Heat-bath dynamics of sequences of 3 letters with forbidden neighbours

Each site of an infinite chain holds one of a, b, c. There may be no string bc or cb. A configuration's weight has a factor 2 for each c. At rate 1 each site is redrawn given all the others. Bound the generator's gap Δ in equilibrium.

All bounds are rounded outwards (lower ones down, upper ones up). The percentage width comes from the printed bounds, as does the percentage after “at least”, which is rounded down.

Minus the generator is H = Σhᵢ, with projectors hᵢ = 1 − (conditional average over site i). In each context, with a dot for that site, the odds of a:b:c are
1:1:2 in a·a
1:1:0 in a·b b·a b·b
1:0:2 in a·c c·a c·c
Elsewhere its value is forced.
The moves connect all fillings of 2 or more sites, so only constants are invariant.

Path coupling gives Δ ≥ κ if a one-site difference between two copies always heals faster, by κ, than it spreads. The same update rule extends to forbidden configurations, so the copies may pass through those. The difference heals at rate 1, and spreads at the total variation by which it shifts a neighbour's law. When the site beyond is a, b, c, that is:
difference | either side | worst total
a/b | 1/2, 0, 2/3 | 4/3
a/c | 1/4, 1/2, 0 | 1
b/c | 2/3, 1/2, 2/3 | 4/3
So κ = 1 − 4/3 = −1/3, which fails.

On 2 free sites (in parentheses) between fixed ones, the slowest blocks of H are
a(aa,ab,ac,ba,bb,ca,cc)a: [[18,−3,−6,−3,0,−6,0], [−3,15,−6,0,−6,0,0], [−3,−3,14,0,0,0,−8], [−3,0,0,15,−6,−6,0], [0,−6,0,−6,12,0,0], [−3,0,0,−3,0,14,−8], [0,0,−4,0,0,−4,8]]/12, characteristic polynomial x(x − 2)²(12x² − 19x + 6)(12x² − 29x + 16), eigenvalues 0, (19 − √73)/24, (29 − √73)/24, (19 + √73)/24, (29 + √73)/24, …
a(aa,ab,ba,bb,ca)b (and 1 more with this spectrum): [[5,−2,−1,0,−2], [−2,4,0,−2,0], [−1,0,5,−2,−2], [0,−2,−2,4,0], [−1,0,−1,0,2]]/4, eigenvalues 0, 1/2, 1, 3/2, 2
a(aa,ac,ba,ca,cc)c (and 1 more with this spectrum): [[17,−8,−3,−6,0], [−4,12,0,0,−8], [−3,0,9,−6,0], [−3,0,−3,14,−8], [0,−4,0,−4,8]]/12, characteristic polynomial x(x − 1)(x − 2)(6x² − 12x + 5), eigenvalues 0, (6 − √6)/6, 1, (6 + √6)/6, 2
b(aa,ac,ba)c (and 1 more with this spectrum): [[7,−4,−3], [−2,2,0], [−3,0,3]]/6, characteristic polynomial x(3x² − 6x + 2), eigenvalues 0, (3 − √3)/3, (3 + √3)/3

A short certificate, checked exactly, is M = 0.5{h₁,h₂} + 0.5{h₂,h₃} + {h₁,h₃} + ΣᵢΣ_P aᵢ(P) Pᵢ ≥ 0, where h = ΣP, with one projector P for each context:
context | a₁, a₂, a₃ | 1 − Σa
a·a | 0.25, 0.35, 0.25 | 0.15
a·b | 0, 0.45, 0.4 | 0.15
a·c | 0.1, 0.57, 0.18 | 0.15
b·a | 0.35, 0.45, 0.05 | 0.15
b·b | 0.1, 0.65, 0.1 | 0.15
c·a | 0.2, 0.55, 0.1 | 0.15
c·c | 0.15, 0.55, 0.15 | 0.15
The anticommutators have total weight 1 at each distance up to 2, as in H², and farther terms commute and have products ≥ 0. So the translates of M add up to at most H² − 0.15H, and Δ ≥ 0.15.

The transfer matrix on a, b, c is [[1,1,2], [1,1,0], [1,0,2]]. From x³ − 4x² + 2x + 2 = 0 its top eigenvalue is 3.170, with left vector (1, 0.4608, 1.709) and right (1, 0.4608, 0.8546). Unrounded, these give P(aa) = 0.118, P(ab) = 0.054, P(ac) = 0.202, P(ba) = 0.054, P(bb) = 0.025, P(ca) = 0.202, P(cc) = 0.345.

Upper bounds. A test function Σₓe^(ikx)uₓ gives Δ ≤ f/S, its Dirichlet form over its variance, per site. Below, [w] is 1 where the string w occurs and 0 elsewhere. For u = [b] − [c] at k = 0, f sums probability × rate × |change|² over one direction of each move that contributes: a(b→a)a 0.0372 × 1/4 × 1; a(b→a)b 0.0172 × 1/2 × 1; a(c→a)a 0.0744 × 1/4 × 1; a(c→a)c 0.127 × 1/3 × 1; a(c→b)a 0.0744 × 1/4 × 4; b(b→a) 0.0251 × 1/2 × 1; c(c→a) 0.345 × 1/3 × 1. S is the Fourier sum of the covariances at all distances, and both come from unrounded values. The best few distinct bounds from each length of string, with k the best multiple of π/2 or π/3 for each u:
u | mean | covariance at distance 0, 1, … | k | S | f | Δ ≤
[b] | 0.0794 | 0.0731, 0.0187, 0.00950 | 0 | 0.1422 | 0.04902 | 0.345
[c] | 0.546 | 0.248, 0.0461, 0.0276 | 0 | 0.43052 | 0.19457 | 0.452
[a] − [b] | 0.295 | 0.367, −0.0525, 0.00927 | π | 0.4927 | 0.3162 | 0.642
[b] − [c] | −0.467 | 0.408, 0.152, 0.0653 | 0 | 0.933 | 0.281 | 0.302
[ab] | 0.0544 | 0.0514, −0.00296, 0.00245 | 0 | 0.05222 | 0.03187 | 0.611
[bb] | 0.0251 | 0.0244, 0.00728, 0.00187 | 0 | 0.0459 | 0.0330 | 0.719
[abb] | 0.0172 | 0.0169, −0.000294, −0.000294 | 0 | 0.01635 | 0.01399 | 0.856
[bac] | 0.0293 | 0.0285, −0.000860, −0.000860 | π | 0.029805 | 0.028337 | 0.951
Optimizing u on 2, 3, 4, 5, 6 sites (4, 10, 24, 58, 140 parameters, 0.1 s) gives Δ ≤ 0.267, 0.2499, 0.2485, 0.2482, 0.2481 at k = 0.

Lower bounds. Let εₘ be the least nonzero level of m consecutive terms with the worst fixed boundary. Terms more than 1 apart commute, so their products are ≥ 0, and ‖h‖ ≤ 1. Squaring the block and adding its translates, as Knabe did, then gives Δ ≥ (mεₘ − 1)/(m − 1). Gosset and Mozgunov's weights j(m + 1 − j) on the terms give (28/27)(ε₆ − 3/28) at m = 6. More flexibly, a semidefinite program makes Σᵢⱼhᵢhⱼ/(m − |i − j|) − γΣhᵢ/m + Y⊗1 − 1⊗Y ≥ 0 on the block, where Y acts on the excited states of m − 1 terms, within each class of strings that they connect. Over all translates Y cancels and only distant products are missing, so H² ≥ γH and Δ ≥ γ.
m | largest matrix | εₘ ≥ | that boundary | Knabe | Gosset–Mozgunov | unknowns in Y | γ | seconds
2 | 7 | 0.4226 | b…c | none | none | 9 | fails (≈ −0.14) | 0.01
3 | 17 | 0.3448 | a…a | 0.0172 | 0.0622 | 79 | 0.193 | 0.04
4 | 41 | 0.3034 | a…b | 0.0712 | 0.123 | 528 | 0.234 | 0.2
5 | 99 | 0.2769 | b…b | 0.0961 | 0.146 | 3244 | 0.2434 | 6
6 | 239 | 0.2606 | b…b | 0.112 | 0.159 | – | not run | 0.08

What mattered at m = 4. Each version of that inequality is limited by a worst block state (uncertified), whose products at distance 0, 1, … add up to about the best γ, in units of its energy. With Y = 0 it has 14, 36, 36, 14% of its energy on successive terms (averaged over degenerate states), whereas Y forces equal shares.
version | % of its energy in the leading contexts | products by distance | γ
Y = 0 | a·a: 49, a·b: 10, b·a: 10, a·c: 9, the rest: 22 | 1.0000, −0.9507, 0.0386, 0.0003 | 0.0882
no products beyond distance 1 | a·a: 49, a·b: 11, b·a: 11, a·c: 10, the rest: 19 | 1.0000, −0.9255 | 0.0745
full | a·a: 52, a·b: 10, b·a: 10, a·c: 8, the rest: 20 | 1.000, −0.826, 0.054, 0.006 | 0.234

So 0.2434 ≤ Δ ≤ 0.2481, a width of 1.9% of the upper bound. The level ε₆ exceeds Δ by at least 5.0%.